Ground-state bootstrap of two coupled Kerr oscillators

Bosonic modes a and b have, with no cut-off on the number of quanta,
  H = a†²a² − 2a†a + b†²b² − 2b†b + 0.25(a†b†a + a†ab).
Bound its lowest eigenvalue E₀ on both sides.

Bounds, including derived ones, are rounded outwards (lower ones down, upper ones up). Widths, growth factors and percentages come from the printed numbers.

H conserves a†a. Means are taken in a ground state, averaged over all phase rotations that fix H and complex conjugation, so they are real. The equations of motion are
  [a, H] = 2a†a² + 0.25b†a + 0.25ab − 2a
  [b, H] = 2b†b² + 0.25a†a − 2b
Stationarity, ⟨[O, H]⟩ = 0, gives
  O = b: 2⟨b†b²⟩ + 0.25⟨a†a⟩ − 2⟨b⟩ = 0
  O = b²: 4⟨b†b³⟩ + 0.5⟨a†ab⟩ − 2⟨b²⟩ = 0
  O = a†ab: 2⟨a†b†ab²⟩ + 0.25⟨a†²a²⟩ − 2⟨a†ab⟩ + 0.25⟨a†a⟩ = 0
No operator lowers the ground energy, so ⟨O†[H, O]⟩ ≥ 0:
  O = a: −2⟨a†²a²⟩ − 0.5⟨a†ab⟩ + 2⟨a†a⟩ ≥ 0
  O = a†: 2⟨a†²a²⟩ + 0.5⟨a†ab⟩ + 2⟨a†a⟩ + 0.5⟨b⟩ − 2 ≥ 0
  O = b: −2⟨b†²b²⟩ − 0.25⟨a†ab⟩ + 2⟨b†b⟩ ≥ 0
  O = b†: 2⟨b†²b²⟩ + 0.25⟨a†ab⟩ + 2⟨b†b⟩ − 2 ≥ 0
  O = a†b: 2⟨a†²b†a²b⟩ − 2⟨a†b†²ab²⟩ − 0.25⟨a†²a²b⟩ + 0.5⟨a†b†ab²⟩ + 4⟨a†b†ab⟩ − 2⟨b†²b²⟩ − 0.5⟨a†ab⟩ + 0.5⟨b†b²⟩ ≥ 0

A product of two consecutive integers is nonnegative, so it may be subtracted:
  H − 0.4589(a†a − 1)(a†a − 2) − 0.01846(a†a − 2)(a†a − 3) − 0.06498(b†b − 1)(b†b − 2) − 0.003629(b†b − 2)(b†b − 3) − 0.002192(a†a + b†b − 2)(a†a + b†b − 3) − 0.03208(a†a + b†b − 3)(a†a + b†b − 4) − 0.002749(a†a + b†b − 4)(a†a + b†b − 5) = 0.485619a†²a² − 0.074042a†b†ab + 0.89437b†²b² + 0.25(a†b†a + a†ab) − 0.78512a†a − 1.632284b†b − 1.633386
This equals −5.03 + v†Gv, where the positive pivots of G's Gaussian elimination show that it is a sum of squares:
  v = (b², b†b, a†a, b, b†, 1), G = [0.04137, 0, 0, 0.05265, 0, 0.0362; 0, 0.853, −0.037021, −0.26685, 0.2142, −1.383; 0, −0.037021, 0.485619, 0.1699, 0.0801, −0.6353695; 0.05265, −0.26685, 0.1699, 0.208316, −0.0362, 0.2579; 0, 0.2142, 0.0801, −0.0362, 0.0724, −0.4721; 0.0362, −1.383, −0.6353695, 0.2579, −0.4721, 3.324214], pivots ≈ 0.041, 0.85, 0.48, 0.0060, 0.0017, 0.042
So E₀ ≥ −5.03. With squares only, the optimum has ⟨(a†a − 1)(a†a − 2)⟩ = −0.18, which no whole number of quanta allows. Imposing the sign of such products, near the mean numbers that diagonalization gives for the Kerr modes and their total, closes 49% of its distance from the best upper bound found below.

By themselves, squares O†O with O above degree 2 add nothing, since their leading terms can't cancel. They count in the rows that impose both ⟨O†O⟩ ≥ 0 and ⟨O†[H, O]⟩ ≥ 0, which do not use the products. The table has the least and greatest ⟨H⟩ that the constraints allow, for all O up to a degree, from exactly checked semidefinite duals. The width between them is relative to 2.31, the best upper bound's gain over the best coherent state, whose energy is about −2.586.

constraints | free moments | lower | upper | width | seconds
squares only | 13 | −5.004 | none | — | 0.05
squares and such products | 13 | −4.950 | none | — | 0.1
both, degree 2 | 18 | −5.004 | −1.16 | 1.7 | 0.1
both, degree 3 | 31 | −4.961 | −4.48 | 0.21 | 0.3
both, degree 4 | 47 | −4.89302003 | −4.70 | 0.084 | 0.8
both, degree 5 | 66 | −4.89302003 | −4.89302002 | 4.3×10⁻⁹ | 3

A trial state with 30 oscillator states a mode gives E₀ ≤ −4.89302002. With constraints left out at degree 4, and a looser tolerance that alone can cost up to 3×10⁻⁸, each bound's distance from the opposite end of the best interval, [−4.89302003, −4.89302002], grows by the factor in brackets:

restriction | lower | upper
O above degree 2 only annihilates | −5.00 (×1.1×10⁷) | −1.32 (×19)
O above degree 2 has at most one creation operator | −4.942 (×4.9×10⁶) | −2.04 (×15)
no O above degree 2 mixes modes | −4.89302004 (×2.0) | −4.59 (×1.6)
⟨O†[H, O]⟩ ≥ 0 only to degree 3, stationarity kept | −4.89302004 (×2.0) | −4.66 (×1.2)
⟨O†O⟩ only to degree 3 | −4.907 (×1.4×10⁶) | −4.65 (×1.3)

With ⟨H⟩ at most the trial state's energy, the constraints bound other means, beside uncertified values.

mean of | certified at degree 4 | an optimum with squares only
a†a | [1.99999, 2.00001] | 1.73
b†b | [1.62464, 1.62465] | 1.61
a†²a² | [1.99999, 2.00001] | 1.28
a†b†ab | [3.24928, 3.24929] | 2.78

The best coherent state, rounded to a = −1.1 and b = −1.1, gives E₀ ≤ −2.577. On the Fock states |2, 0⟩, |2, 1⟩, |2, 2⟩, |2, 3⟩, |2, 4⟩,
  H = [−2, 0.5, 0, 0, 0; 0.5, −4, 0.5√2, 0, 0; 0, 0.5√2, −4, 0.5√3, 0; 0, 0, 0.5√3, −2, 1; 0, 0, 0, 1, 2],
and the vector (0.15, −0.88, 1, −0.32, 0.05) gives E₀ ≤ −4.89281. The ratio ⟨a†²a²⟩/⟨a†a⟩² is in [0.4999, 0.5001], so the number distribution is narrower than Poisson's.